A particle in a wavy disc with the harmonic 6

A hard wall follows (0.6ρ cos t, ρ sin t), with ρ = 1 − 0.02 cos 6t. Bound the lowest eigenvalue λ of the continuum −∇² inside.

Bounds, including those on the sums u and v, are rounded outwards (lower ones down, upper ones up). Percentages come from the printed bounds.

The area is 0.60012π, so Faber–Krahn gives λ ≥ 9.636. In polar coordinates, these two sums solve −∇²ψ = k²ψ exactly, for k = 3.28 and 3.32:

u = J₀(3.28r) − 0.72 J₂(3.28r) cos 2θ − 0.32 J₄(3.28r) cos 4θ − 4.2 J₆(3.28r) cos 6θ
v = J₀(3.32r) − 0.71 J₂(3.32r) cos 2θ − 0.33 J₄(3.32r) cos 4θ − 3.7 J₆(3.32r) cos 6θ

Along the part of the wall that symmetry doesn't repeat, with each term rounded to four decimals and left out if that gives zero:

t | r, θ | u on the wall | v on the wall
0° | 0.588, 0.0° | 0.2652 − 0.2423 − 0.0095 − 0.0041 = 0.0093 | 0.2515 − 0.2428 − 0.0103 − 0.0039 = −0.0055
7.5° | 0.600, 12.4° | 0.2416 − 0.2262 − 0.0067 − 0.0013 = 0.0074 | 0.2277 − 0.2265 − 0.0072 − 0.0012 = −0.0072
15° | 0.635, 24.1° | 0.1769 − 0.1782 + 0.0014 + 0.0052 = 0.0053 | 0.1625 − 0.1783 + 0.0015 + 0.0049 = −0.0094
22.5° | 0.683, 34.6° | 0.0879 − 0.1028 + 0.0122 + 0.0085 = 0.0058 | 0.0729 − 0.1027 + 0.0131 + 0.0080 = −0.0087
30° | 0.736, 43.9° | −0.0040 − 0.0120 + 0.0209 + 0.0017 = 0.0066 | −0.0191 − 0.0119 + 0.0224 + 0.0016 = −0.0070
37.5° | 0.784, 52.0° | −0.0828 + 0.0791 + 0.0229 − 0.0138 = 0.0054 | −0.0977 + 0.0786 + 0.0246 − 0.0130 = −0.0075
45° | 0.825, 59.0° | −0.1445 + 0.1592 + 0.0170 − 0.0272 = 0.0045 | −0.1589 + 0.1580 + 0.0183 − 0.0256 = −0.0082
52.5° | 0.861, 65.3° | −0.1949 + 0.2244 + 0.0054 − 0.0294 = 0.0055 | −0.2085 + 0.2222 + 0.0058 − 0.0277 = −0.0082
60° | 0.898, 70.9° | −0.2412 + 0.2743 − 0.0094 − 0.0181 = 0.0056 | −0.2539 + 0.2710 − 0.0100 − 0.0170 = −0.0099
67.5° | 0.939, 76.0° | −0.2855 + 0.3095 − 0.0256 + 0.0060 = 0.0044 | −0.2968 + 0.3049 − 0.0274 + 0.0056 = −0.0137
75° | 0.978, 80.9° | −0.3225 + 0.3303 − 0.0414 + 0.0394 = 0.0058 | −0.3323 + 0.3245 − 0.0442 + 0.0369 = −0.0151
82.5° | 1.009, 85.5° | −0.3461 + 0.3395 − 0.0534 + 0.0712 = 0.0112 | −0.3545 + 0.3326 − 0.0569 + 0.0668 = −0.0120
90° | 1.020, 90.0° | −0.3539 + 0.3417 − 0.0579 + 0.0848 = 0.0147 | −0.3618 + 0.3344 − 0.0618 + 0.0795 = −0.0097

A fine grid with a bound on the second derivative proves u ≥ 0.0042 and v ≤ −0.0054 on the whole wall. As v(0) = 1, a nodal domain of v lies inside, so λ ≤ 3.32² = 11.0224. If u were negative somewhere inside, that nodal domain would have the level 3.28², and so by Faber–Krahn an area of at least 0.5375π. For r ≤ 0.3, |Jₘ(x)| ≤ (x/2)ᵐ/m! gives u ≥ J₀(0.984) − 0.089 > 0. The remaining area 0.51012π is too small. So u is positive, and by Barta λ ≥ 3.28² = 10.7584. Linear programs for the coefficients, which must leave a margin for the gaps in the grid, give:

highest order | lower | upper | gap/upper | time
0 | 5.5 | 16.8 | 67% | 0.2 s
2 | 10.47 | 11.26 | 7.0% | 0.3 s
4 | 10.49 | 11.21 | 6.4% | 0.4 s
8 | 10.846 | 10.892 | 0.42% | 0.6 s
14 | 10.8663 | 10.8719 | 0.052% | 0.7 s
22 | 10.8679 | 10.8703 | 0.022% | 1.2 s

The best lower bound, 10.8679, beats Faber–Krahn by 13%.